Boundary terms in a cluster bound for the Hubbard model on a chain with four-rings and three sites per cell at n = 1/3

Spin-½ electrons move on an infinite one-dimensional lattice with sites A, B and C in each cell. Each cell's bonds, with the far end's cell offset in brackets, are of three types:
  α: A–B
  β: B–C
  γ: A–B(1), B–A(1)
Coordination numbers are 3 for A, 4 for B, and 1 for C.

  H = −Σ_bonds t T_ij + Σ_sites U d_i,

with T_ij = Σ_σ (c†_iσ c_jσ + h.c.), n_i = n_i↑ + n_i↓ and d_i = n_i↑ n_i↓. Here t = 1 and U = 4. There are n = 1/3 electrons per site, or 1 per cell, and e is the ground-state energy per site.

Take the cluster A0 B0 A1 B1 C1 A2, with sites numbered 1 to 6 in that order. Sites are named by position, so B1 is site B of cell 1. Which equalities between the means of equivalent operators raise its lower bound on e most, starting from equal weights?

Bounds are rounded outwards (lower ones down, upper ones up). Gaps and percentages come from the printed numbers.

Averaging a ground state over the lattice's symmetries keeps its energy and gives equivalent terms equal means. So if a cluster operator h has the same total coefficient, for each type of term, as one cell of H − μ Σ n_i, then 3e − μ = ⟨h⟩, which is at least the lowest level λ of h over all sectors of particle number and Sᶻ. Each bound has its own best μ, and a cluster's means refer to a mixture of the lowest states of h with the right density. The cluster has the bonds α 12 34, β 45, γ 14 23 46. Equal weights give
  h = −0.5(T_12 + T_34) − T_45 − (2/3)(T_14 + T_23 + T_46) + (4/3)(d_1 + d_3 + d_6) + 2(d_2 + d_4) + 4 d_5 − μ[(1/3)(n_1 + n_3 + n_6) + 0.5(n_2 + n_4) + n_5],
and e ≥ −0.9294 at μ ≈ −0.92. The largest sector has 400 states. Some of the means that should agree are (uncertified)
  d_2 0.007, d_4 0.064;
  T_12 0.633, T_34 0.854;
  T_14 0.937, T_23 0.662, T_46 0.740;
  n_1 0.385, n_3 0.375, n_6 0.238;
  n_2 0.306, n_4 0.648.

Upper bounds come from trial states. Uncorrelated sites, filled at random so as to minimize just the on-site terms, have energy 0. A Hartree–Fock state in a doubled cell (local spins up to 0.14, hardly any net spin) gives e ≤ −0.7035. Matrix-product states of bond dimension 16, 40 and 100 give e ≤ −0.7389, −0.7452 and −0.7463. A gap is the distance from a lower bound to −0.7463, relative to the energy 0.7463 gained over the uncorrelated sites.

If operators F and G are equivalent in the lattice, a multiple of F − G may be added to h, and the best one forces ⟨F⟩ = ⟨G⟩. We write S_i for the spin at i, X_ij = Σ_σ (c†_iσ c_jσ + h.c.) n_i,−σ, Y_ij = Σ_σ (c†_iσ c_jσ + h.c.)(n_i,−σ − n_j,−σ)², S_ij = ½ c†_i σ c_j + h.c. (σ being the Pauli matrices) and R_kij = c†_k↑ c†_k↓ (c_i↓ c_j↑ + c_j↓ c_i↑) + h.c. For the five types of operator whose means disagree most, among simple ones on up to three orbitals, imposing just the most violated relation gives
  n_4 − n_2, with mean 0.342: e ≥ −0.9062;
  Y_14 − Y_23, with mean 0.289: e ≥ −0.9181;
  T_13 − T_36, with mean 0.281: e ≥ −0.9186;
  T_14 − T_23, with mean 0.275: e ≥ −0.9227;
  Y_34 − Y_12, with mean 0.232: e ≥ −0.9202.
Each step below makes such trials and keeps the best, reoptimizing all coefficients. An arrow is a translation, and ~ another symmetry.
step | F | G | their sites | ⟨F⟩, ⟨G⟩ before | both after | lower bound | its rise as a share of the starting gap
1 | n_4 | n_2 | B1 → B0 | 0.648, 0.306 | 0.499 | −0.9062 | 13%
2 | T_13 | T_36 | A0 A1 → A1 A2 | 0.763, 0.412 | 0.613 | −0.8899 | 8.9%
3 | X_43 | X_21 | B1 A1 → B0 A0 | 0.166, 0.089 | 0.133 | −0.8843 | 3.1%
4 | T_23 | T_14 | B0 A1 ~ A0 B1 | 0.833, 0.721 | 0.728 | −0.8832 | 0.6%
5 | X_46 | X_23 | B1 A2 → B0 A1 | 0.145, 0.105 | 0.127 | −0.8821 | 0.6%
6 | n_1 T_34 | n_6 T_34 | A0 A1 B1 ~ A2 A1 B1 | 0.162, 0.093 | 0.153 | −0.8802 | 1.0%
7 | S_2·S_13 | S_4·S_36 | B0 A0 A1 → B1 A1 A2 | −0.117, −0.134 | −0.121 | −0.8799 | 0.2%
8 | n_3 T_12 | n_1 T_34 | A1 A0 B0 ~ A0 A1 B1 | 0.154, 0.136 | 0.142 | −0.8795 | 0.2%
9 | n_1 n_4 | n_4 n_6 | A0 B1 ~ B1 A2 | 0.101, 0.090 | 0.095 | −0.8793 | 0.1%
10 | X_42 | X_24 | B1 B0 ~ B0 B1 | 0.170, 0.162 | 0.167 | −0.8791 | 0.1%
11 | R_234 | R_412 | B0 A1 B1 ~ B1 A0 B0 | 0.122, 0.116 | 0.120 | −0.8790 | 0.1%
12 | n_3 | n_6 | A1 → A2 | 0.344, 0.327 | 0.338 | −0.8788 | 0.1%
13 | R_613 | R_136 | A2 A0 A1 ~ A0 A1 A2 | 0.068, 0.061 | 0.064 | −0.8787 | 0.1%
14 | R_214 | R_423 | B0 A0 B1 ~ B1 B0 A1 | 0.112, 0.107 | 0.109 | −0.8786 | 0.1%
15 | R_356 | R_315 | A1 C1 A2 ~ A1 A0 C1 | 0.046, 0.042 | 0.043 | −0.8786 | 0%

At step 3 the largest mismatch, 0.148 between T_34 and T_12, would have gained 0.0029, against 0.0056 for the one kept. Steps 2, 3, 5, 6, 7, 8, 9, 10, 11, 13, 14 and 15 bring in operators that h did not contain. Rounded to three decimals, the final certificate, at μ = −0.815, adds to h
  0.113(n_4 − n_2) + 0.367(T_13 − T_36) + 0.113(X_43 − X_21) + 0.081(T_23 − T_14) + 0.377(X_46 − X_23) + 0.094(n_1 T_34 − n_6 T_34) + 0.334(S_2·S_13 − S_4·S_36) + 0.112(n_3 T_12 − n_1 T_34) + 0.139(n_1 n_4 − n_4 n_6) + 0.32(X_42 − X_24) + 0.201(R_234 − R_412) + 0.096(n_3 − n_6) + 0.081(R_613 − R_136) + 0.108(R_214 − R_423) + 0.1(R_356 − R_315).
With 0, 1, 2, … electrons the lowest levels are about 0.00, −1.12, −1.821, −1.821, −1.793, −1.50, −0.80, 0.43, 2.08, 4.58, 7.76, 11.65, 16.89. The proved minimum gives e ≥ [−1.8210 − 0.815]/3 ≥ −0.8787. A separate certificate, not shown, has less rounded coefficients, and its own minimum over all particle numbers gives −0.8786.

Optimizing the weights of H's terms imposes 9 relations and gives −0.8923. Whole families, with P_ij = c†_i↑ c†_i↓ c_j↓ c_j↑ + h.c., add to that:
family | more relations | lower bound | share of that gap closed
+ n_k T_ij | 18 | −0.8819 | 7.1%
+ T_ij | 2 | −0.8821 | 7.0%
+ R_kij | 18 | −0.8850 | 5.0%
+ n_k S_i·S_j | 18 | −0.8871 | 3.6%
+ X_ij | 13 | −0.8875 | 3.3%
+ Y_ij | 5 | −0.8877 | 3.2%
+ S_k·S_ij | 18 | −0.8881 | 2.9%
+ P_ij | 5 | −0.8881 | 2.9%
+ S_i·S_j | 5 | −0.8886 | 2.5%
+ d_k T_ij | 18 | −0.8886 | 2.5%
+ n_i n_j | 5 | −0.8907 | 1.1%
+ n_i d_j | 13 | −0.8911 | 0.8%
+ n_k n_i n_j | 5 | −0.8917 | 0.4%
+ the families on up to two orbitals together | 53 | −0.8786 | 9.4%
The first eight families' largest mismatches at the optimized weights are n_4 T_13 0.221 against n_4 T_36 0.146; T_13 0.688 against T_36 0.554; R_314 0.100 against R_346 0.076; n_1 S_3·S_6 0.001 against n_6 S_1·S_3 −0.008; X_31 0.096 against X_36 0.071; Y_13 0.191 against Y_36 0.140; S_6·S_34 −0.096 against S_1·S_34 −0.127; P_13 0.029 against P_36 0.019.
The families d_i d_j and d_k S_i·S_j, with 23 relations in all, gain next to nothing alone and have no row. The last row took 1 s from a warm start, and the 15 chosen relations reach 100% of its gain over their starting point.

Result: −0.8786 ≤ e ≤ −0.7463, a gap of 18%. The lower bound comes from the separate certificate for step 15. The best mean-field energy found, −0.7035, is too high by 0.0428 to 0.1751.